An electron and a repulsive charge in a spherical cavity: hypervirial bounds

In effective atomic units, H = −½∇² + 1/r acts in the 3D continuum region r < 10, with ψ = 0 at r = 10. Use moments of the density to locate E, the second level with ℓ = 1, and its force on the wall at r = R = 10, meaning −∂E/∂R at fixed potential. Levels are counted within that sector.

Bounds, including intermediate ones, are rounded outwards (lower ones down, upper ones up). Gaps come from the printed numbers.

With r = 10x and e = 200E, u = r × (radial function) obeys −u″ + Qu = eu, where Q = 2/x² + 20/x. Let ∫u² dx = 1 and w = u′(1)². For g(0) = 0, the commutator with g∂ + ∂g gives ⟨Dg⟩ = g(1)w, where Dg = ½g‴ + 2(e − Q)g′ − Q′g. So
  g = x: w = 2e − 20⟨1/x⟩
  g = x²: w = 4e⟨x⟩ − 4⟨1/x⟩ − 60
  g = x³: w = 6e⟨x²⟩ − 5 − 100⟨x⟩
  g = x⁴: w = 8e⟨x³⟩ − 140⟨x²⟩
  g = x⁵: w = 10e⟨x⁴⟩ + 14⟨x²⟩ − 180⟨x³⟩
  g = x⁶: w = 12e⟨x⁵⟩ + 40⟨x³⟩ − 220⟨x⁴⟩
  g = x⁷: w = 14e⟨x⁶⟩ + 81⟨x⁴⟩ − 260⟨x⁵⟩
  g = x⁸: w = 16e⟨x⁷⟩ + 140⟨x⁵⟩ − 300⟨x⁶⟩
If Dg > 0 inside and g(1) ≤ 0, the two sides have opposite signs, so no level has that e. Dg is linear in e, so checking two energies excludes all between. The windows below are placed knowing the levels, from local-energy bounds.

g = 2x − 27x² + 161x³ − 527x⁴ + 982x⁵ − 1028x⁶ + 561x⁷ − 124x⁸ has g(1) = 0 and
  x·Dg = e(4x − 108x² + 966x³ − 4216x⁴ + 9820x⁵ − 12336x⁶ + 7854x⁷ − 1984x⁸) + 68 + 815x − 16100x² + 87528x³ − 217880x⁴ + 271601x⁵ − 163220x⁶ + 37200x⁷.
At e = 67 that is 68 + 1083x − 23336x² + 152250x³ − 500352x⁴ + 929541x⁵ − 989732x⁶ + 563418x⁷ − 132928x⁸, which stays above 0.31 on 0 < x < 1, coming closest near x = 0.55.
At e = 77 that is 68 + 1123x − 24416x² + 161910x³ − 542512x⁴ + 1027741x⁵ − 1113092x⁶ + 641958x⁷ − 152768x⁸, which stays above 0.45 on 0 < x < 1, coming closest near x = 0.47.
This excludes 67 ≤ e ≤ 77.

g = 8x − 97x² + 497x³ − 1072x⁴ + 3974x⁶ − 6825x⁷ + 4719x⁸ − 1204x⁹ has g(1) = 0 and
  x·Dg = e(16x − 388x² + 2982x³ − 8576x⁴ + 47688x⁶ − 95550x⁷ + 75504x⁸ − 21672x⁹) + 228 + 3335x − 49700x² + 150080x³ + 158960x⁴ − 1427105x⁵ + 2435160x⁶ − 1680580x⁷ + 409360x⁸.
At e = 82 that is 228 + 4647x − 81516x² + 394604x³ − 544272x⁴ − 1427105x⁵ + 6345576x⁶ − 9515680x⁷ + 6600688x⁸ − 1777104x⁹, which stays above 2.6 on 0 < x < 1, coming closest near x = 0.26.
At e = 85 that is 228 + 4695x − 82680x² + 403550x³ − 570000x⁴ − 1427105x⁵ + 6488640x⁶ − 9802330x⁷ + 6827200x⁸ − 1842120x⁹, which stays above 0.69 on 0 < x < 1, coming closest near x = 0.47.
This excludes 82 ≤ e ≤ 85.

Local-energy bounds show that the second level is the only one between e = 85 and 137, with the next Δ ≈ 66.3 higher. For each degree of g, linear programs extend chains of excluded windows inwards from those two values until the steps become small, each aimed part of the way to the known level and checked exactly. On what is left, any g with g(1) = 1 puts w between the extremes of Dg.
degree | new windows | e ≥ | e ≤ | gap/Δ | w ≥ | w ≤ | seconds
4 | 0 | 85 | 137 | 0.78 | – | – | 0.05
6 | 0 | 85 | 137 | 0.78 | – | – | 0.07
8 | 0 | 85 | 137 | 0.78 | – | – | 0.09
10 | 5 | 94 | 137 | 0.65 | – | – | 0.2
12 | 14 | 101.8 | 111.4 | 0.14 | 162 | 180 | 0.6
14 | 13 | 103.0 | 104.6 | 0.024 | 164.5 | 167.2 | 0.7
16 | 14 | 103.75 | 104.02 | 0.0041 | 165.80 | 166.27 | 0.9
The best of these give 0.5187 ≤ E ≤ 0.5201, and the force w/(2R³) = w/2000 lies between 0.08290 and 0.08314.

The eigenfunction has e ≈ 103.8, ⟨1/x⟩ ≈ 2.086, ⟨x⟩ ≈ 0.5641 and ⟨x²⟩ ≈ 0.3649 (uncertified), so the first relation reads w ≈ 207.6 − 41.7 ≈ 166.